Free energy of a mixed-spin Heisenberg cluster of five sites

Quantum spins a, b, c, d of size 2 and e of size 5/2 have H = ΣJ S·S′ = a·e + b·e + c·e + d·e + 2 (b·c + b·d + c·d). With ħ and Boltzmann's constant 1, bound F = −T ln Z at T = 8.

Bounds are rounded outwards (lower ones down, upper ones up), and the gaps between them come from the printed numbers.

There are 5⁴ × 6 = 3750 states. With X = S(S + 1) = 6 and 35/4, the means mₙ of Hⁿ over them are m₁ = 0, m₂ = ΣJ²XX′/3 = (4×6×(35/4) + 3×4×6²)/3 = 214 and, with four triangles, bcd, bce, bde and cde, m₃ = (2/3)ΣΠ(JX) − ΣJ³XX′/6 = (2/3)(1728 + 3×630) − 1074/6 = 2233. Exact integer traces give the next ones as 1380651/10, 13678133/4, 6023855759/40, 411155945613/80.

Adding angular momenta, e·(a + b + c + d) ≥ −45/2 and 2 (b·c + b·d + c·d) ≥ −18, so H ≥ −81/2. Parallel spins give the ceiling 44.

Z/3750 is the mean over the spectrum of φ(x) = exp(−(1/8)x), whose derivatives alternate in sign. A Gauss, Radau or Lobatto rule replaces the spectrum by a few weighted nodes with the same first K moments. It fixes none, one or both of those two ends as nodes, and the others are the roots of an orthogonal polynomial. By Hermite's remainder it overestimates Z if it has a node at −81/2, and otherwise underestimates it.
K = 2: Radau gives (856/7417) φ(−81/2) + 0.8846 φ(428/81) ≈ 18.2331 + 0.4570, so F ≥ −89.261.
   Radau gives (968/1075) φ(−107/22) + (107/1075) φ(44) ≈ 1.65386 + 0.00041, so F ≤ −69.862.
K = 3: Lobatto gives 0.05157 φ(−81/2) + 0.8820 φ(−53/56) + 0.06644 φ(44) ≈ 8.147 + 0.993 + 0.0003, so F ≥ −83.538.
   Gauss, from the roots of 214x² − 2233x − 45796, gives 0.66796 φ(−10.314) + 0.3320 φ(20.75) ≈ 2.4247 + 0.0248, so F ≤ −73.003.
K = 4: Radau, from the roots of 2395x² − 41899x − 423188, gives 0.0171742 φ(−81/2) + 0.73969 φ(−7.1654) + 0.2431 φ(24.66) ≈ 2.7133 + 1.8115 + 0.0111, so F ≥ −77.933.
   Radau, from the roots of 48260x² + 38324x − 7692051, gives 0.522190 φ(−13.0282) + 0.44766 φ(12.234) + 0.03015 φ(44) ≈ 2.6613 + 0.0970 + 0.0001, so F ≤ −73.953.
K = 5: Lobatto, from the roots of x² − 5.1285x − 164.99, gives 0.007178 φ(−81/2) + 0.60834 φ(−10.534) + 0.3606 φ(15.66) + 0.02390 φ(44) ≈ 1.134 + 2.270 + 0.051 + 0.0001, so F ≥ −75.755.
   Gauss, from the roots of x³ − 21.764x² − 418.07x + 2424.5, gives 0.382143 φ(−15.4506) + 0.51215 φ(4.848) + 0.10571 φ(32.37) ≈ 2.6363 + 0.2794 + 0.0018, so F ≤ −74.401.
K = 6: Radau, from the roots of x³ − 29.4937x² − 282.838x + 3790.30, gives 0.0028962 φ(−81/2) + 0.4745335 φ(−13.28280) + 0.44257 φ(8.2694) + 0.08000 φ(34.51) ≈ 0.45756 + 2.49659 + 0.15742 + 0.00107, so F ≥ −74.920.
   Radau, from the roots of x³ − 5.624318x² − 405.2514x − 147.9825, gives 0.277907 φ(−17.3027) + 0.52136 φ(−0.36716) + 0.1851 φ(23.29) + 0.01565 φ(44) ≈ 2.4166 + 0.5458 + 0.0101 + 0.0001, so F ≤ −74.551.

Twenty traces took 9 s. Gaps are relative to −T ln 3750 − F, which is 8.78 at the last row's midpoint, and K = 11 is skipped.
K | F ≥ | F ≤ | gap
6 | −74.920 | −74.551 | 4.2%
7 | −74.685 | −74.596 | 1.0%
8 | −74.631 | −74.609 | 0.25%
9 | −74.6166 | −74.6126 | 0.046%
10 | −74.61409 | −74.61331 | 0.0089%
12 | −74.613489 | −74.613467 | 0.00025%
13 | −74.6134743 | −74.6134712 | 3.5×10⁻⁵%
For the lower bound at K = 6, the bond-by-bond floor −64 gives −75.743, and the floor −26.01 from a certified diagonalization gives −74.707.

The susceptibility has χT = tr M²e^(−H/T)/Z, with M = ΣSᶻ. The same rules bound that trace, on the spectrum weighted by M², and it is divided by the opposite bound on Z. The mean of M² over all states is ΣX/3 = 131/12, that of M²H is (2/9)ΣJXX′ = 284/3, and higher powers of H give 20933/6, 5442547/60, 395527141/120, 27580921063/240. With K = 12:
T | F ≥ | F ≤ | χT ≥ | χT ≤
32 | −266.335 | −266.334 | 8.477 | 8.478
16 | −137.026 | −137.025 | 6.852 | 6.853
8 | −74.614 | −74.613 | 4.917 | 4.918
4 | −45.86 | −45.83 | 3.06 | 3.10
2 | −35.54 | −33.47 | 0.59 | 9.45